A Delsarte–Yudin test of the axes through the roots of E₇ as a ground state of 1/(r² + 1) on ℝP⁶

N = 63 undirected axes in ℝ⁷ act as classical particles. Two at an angle θ have the distance r = sin θ. The energy E sums 1/(r² + 1) over all 1953 pairs, and E₀ is its minimum. The candidate is the axes through the roots of E₇, normalized.

Bounds are rounded outwards (lower ones down, upper ones up).

The Coxeter number is 18, so there are 7 × 18 roots. Each has its negative, 2 × 18 − 4 = 32 roots at 60°, as many at 120°, and the rest at 90°. Opposite points share an axis, so the counts at ± each inner product are added and halved.

With t = cos²θ, a pair has f(t) = 1/(2 − t). The zonal polynomials of ℝP⁶ are P₁ = (7t − 1)/6, P₂ = (33t² − 18t + 1)/16, P₃ = (143t³ − 143t² + 33t − 1)/32, … Decimals are calculated from unrounded values, and then rounded.
t | partners n | f | P₁ | P₂ | P₃
0 | 30 | 1/2 | −1/6 | 1/16 | −1/32
1/4 | 32 | 4/7 | 1/8 | −23/256 | 35/2048
So E/N = ½ Σ n f = 233/14. The candidate's structure factors S_k = 1 + Σ n P_k are S₁ = 0, S₂ = 0, S₃ = 39/64, so it's a 2-design. Any configuration's S_k are sums of squares, and for h = Σ c_k P_k,
2E/N = 63c₀ − h(1) + Σ n (f − h) + Σ_(k≥1) c_k S_k.
A bound needs h ≤ f and c₁, c₂, … ≥ 0.

Equality needs h to touch f at each of the candidate's values of t, tangentially except at 0. That takes degree 2, which the design's strength covers. The divided differences of f at 0, 1/4, 1/4 are
order 0: 1/2, 4/7, 4/7
order 1: 2/7, 16/49
order 2: 8/49
Newton's products expand as
t = 1/7 + (6/7) P₁
t(t − 1/4) = 1/84 + (39/154) P₁ + (16/33) P₂
So h = 1117/2058 + (1080/3773) P₁ + (128/1617) P₂. The slack f − h = (8/49)t(t − 1/4)²/(2 − t) is nonnegative on [0, 1).

Hence E₀/N ≥ (63c₀ − h(1))/2 = (63 × 1117/2058 − 89/98)/2. Both slack sums vanish exactly on the candidate, so it is a ground state, and 16.642857 ≤ E₀/N ≤ 16.642858. Newton's products have no negative coefficient on P₁, P₂, …, so the proof works for every f with nonnegative derivatives: the candidate is universally optimal in Cohn and Kumar's sense.

Lower degrees give 16.568 (degree 1, contacts at 0.129).